Band minimum with Rashba spin–orbit coupling and a Zeeman term, in an oblique lattice with plane group p1

A spin-½ particle in the infinite plane has H = p² + 1.5 p₁σy − 1.5 p₂σx + 0.4 σz + V, where p₁ and p₂ are the components of −i∇ along ∇x and across it (on the side of ∇y), and

V = 0.3 C₁ + 0.2 C₂ − 0.2 C₃
C₁ = cos x
C₂ = cos y
C₃ = sin(x − y)

The coordinates are the phases bᵢ·r of the cell's reciprocal basis, so ∇² = ∂x² + 0.5∂x∂y + 1.25∂y², with energies in units of ħ²b₁²/2m. Reciprocal vectors G = (h, j) have integer entries, and |G|² = h² + 0.5hj + 1.25j². Bound its least energy E₁ over all Bloch vectors. Γ is the point k = 0.

Bounds are rounded outwards (lower ones down, upper ones up), and squared distances are rounded up. Percentages come from the printed numbers.

Term by term V ≥ −(0.3×1 + 0.2×1 + 0.2×1) = −0.7, and subdividing the cell proves V ≥ v = −0.61. First bound E₀, the least energy of p² + V, whose eigenfunction is positive and so fully symmetric.

function | t = p² | mean square
f₁ = 1 | 0 | 1
f₂ = cos x | 1 | 1/2
f₃ = cos y | 1.25 | 1/2
f₄ = sin y | 1.25 | 1/2
f₅ = cos(x − y) | 1.75 | 1/2
f₆ = sin(x − y) | 1.75 | 1/2
f₇ = cos(x + y) | 2.75 | 1/2
f₈ = cos 2x | 4 | 1/2
f₉ = sin(2x − y) | 4.25 | 1/2

C₁f₁ = f₂
C₂f₁ = f₃
C₃f₁ = f₆
Vf₁ = 0.3 f₂ + 0.2 f₃ − 0.2 f₆
C₁f₂ = (1/2) f₁ + (1/2) f₈
C₂f₂ = (1/2) f₅ + (1/2) f₇
C₃f₂ = −(1/2) f₄ + (1/2) f₉
Vf₂ = 0.15 f₁ + 0.1 f₄ + 0.1 f₅ + 0.1 f₇ + 0.15 f₈ − 0.1 f₉

Orthogonal to f₁ and f₂, p² + V ≥ t + v ≥ 1 − 0.61 = 0.39. So E = −0.087 is a lower bound if the Schur complement of p² + V − E on f₁ and f₂ is nonnegative. Each other function lowers that by at most the product of its couplings over t + v − E, which leaves [[a, b], [b, c]], with
a = 0.087 − 0.02/0.727 − 0.02/1.227 ≥ 0.0431
c = 0.5435 − 0.005/0.727 − 0.005/1.227 − 0.005/2.227 − 0.01125/3.477 − 0.005/3.727 ≥ 0.5257
b = 0.15
As a > 0 and ac ≥ b², E₀ ≥ −0.087. From above, f₁ + u f₂ has energy (0.3 u + 0.5 u²)/(1 + 0.5 u²), and u = −0.29 gives E₀ ≤ −0.043. More functions give −0.0711 ≤ E₀ ≤ −0.0710.

Without V the least energy is min [p² − √(2.25 p² + 0.16)] = −2281/3600, so E₁ ≥ −1.244. Multiplying the minimizing spinor plane wave by that eigenfunction gives E₁ ≤ E₀ − 2281/3600 ≤ −0.704. Completing squares, H = (p₁ + 0.75σy)² + (p₂ − 0.75σx)² − 1.125 + 0.4σz + V. A gauge field, even a matrix one, can't bring the kinetic energy below that of the spinor's modulus, so this diamagnetic inequality gives E₁ ≥ E₀ − 1.125 − 0.4 ≥ −1.597. Or give a share s of p² to the spin terms and the rest to V, and add the two parts' least energies. These rows include the best of s = 0.1, 0.2, …, 0.9:

s | spin part ≥ | lattice part ≥ | E₁ ≥
0.6 | −0.981 | −0.163 | −1.144
0.8 | −0.761 | −0.260 | −1.021

The zone is a polygon with corners (23/38, −8/19), (15/38, 8/19), (15/38, −11/19), (−15/38, 11/19), (−15/38, −8/19) and (−23/38, 8/19). Keep 82 spinor waves, and use H ≥ p² − 1.5 |p| − 1.01 on the rest, with |p| ≥ |G| − max |k|, in a Schur complement at energy 0.5, to get a lower matrix. Cut the domain into cells, and let μ be the lower matrix's least eigenvalue at k, which is at most the lowest band there. For any point c, μ − |k − c|² is concave in k, so its least value at the corners bounds the whole cell. With rounded entries, eight triangles give E₁ ≥ −1.111:

corners | μ there | c | squared distance to c | least difference
(0, 0), (−15/38, −8/19), (−23/38, 8/19) | −0.778, −0.855, −0.861 | (−0.5, 0) | 0.250, 0.211, 0.211 | −1.072
(0, 0), (−15/38, 11/19), (−23/38, 8/19) | −0.778, −0.855, −0.861 | (−0.32, 0.3) | 0.167, 0.093, 0.083 | −0.948
(2/19, 3/38), (−15/38, 11/19), (0, 0) | −0.796, −0.855, −0.778 | (−0.19, 0.35) | 0.140, 0.085, 0.156 | −0.940
(2/19, 3/38), (15/38, 8/19), (−15/38, 11/19) | −0.796, −0.861, −0.855 | (0, 0.5) | 0.211, 0.149, 0.149 | −1.010
(23/38, −8/19), (−15/38, −8/19), (0, 0) | −0.855, −0.855, −0.778 | (0.11, −0.42) | 0.246, 0.256, 0.210 | −1.111
(23/38, −8/19), (2/19, 3/38), (0, 0) | −0.855, −0.796, −0.778 | (0.38, −0.21) | 0.083, 0.141, 0.160 | −0.938
(23/38, −8/19), (15/38, −11/19), (−15/38, −8/19) | −0.855, −0.861, −0.855 | (0.11, −0.42) | 0.246, 0.091, 0.256 | −1.111
(23/38, −8/19), (15/38, 8/19), (2/19, 3/38) | −0.855, −0.861, −0.796 | (0.5, 0) | 0.211, 0.211, 0.149 | −1.072

Ritz's value at about (−0.539, 0.470), found by the bisection below, gives E₁ ≤ −0.862603. The slack is the distance to the best upper bound, as a share of E₀ − E₁ ≈ 0.792. Now bisect the worst cell repeatedly, each half keeping its parent's bound if that is better. Here the corner values and distances aren't rounded.

method | E₁ ≥ | slack | time
diamagnetic | −1.597 | 93% | –
sharing, s = 0.8 | −1.021 | 20% | –
four triangles | −1.319 | 58% | 23 ms
eight triangles | −1.105 | 31% | 62 ms
30 triangles | −0.907 | 5.6% | 0.3 s
120 triangles | −0.86298 | 0.048% | 1.2 s
500 triangles | −0.862610 | 0.00088% | 5.2 s

So −0.862610 ≤ E₁ ≤ −0.862603. At Γ the band is at least −0.778, so the minimum isn't there. The spin terms gain between 1.24 and 1.25 times what they do without V. At other couplings:

spin–orbit terms times | E₀ − E₁ | without V | a near-best k
0.5 | [0.426, 0.427] | 0.400 | (0, 0)
1 | [0.791, 0.792] | 0.634 | (−0.54, 0.47)
1.5 | [1.474, 1.477] | 1.297 | (0, 0)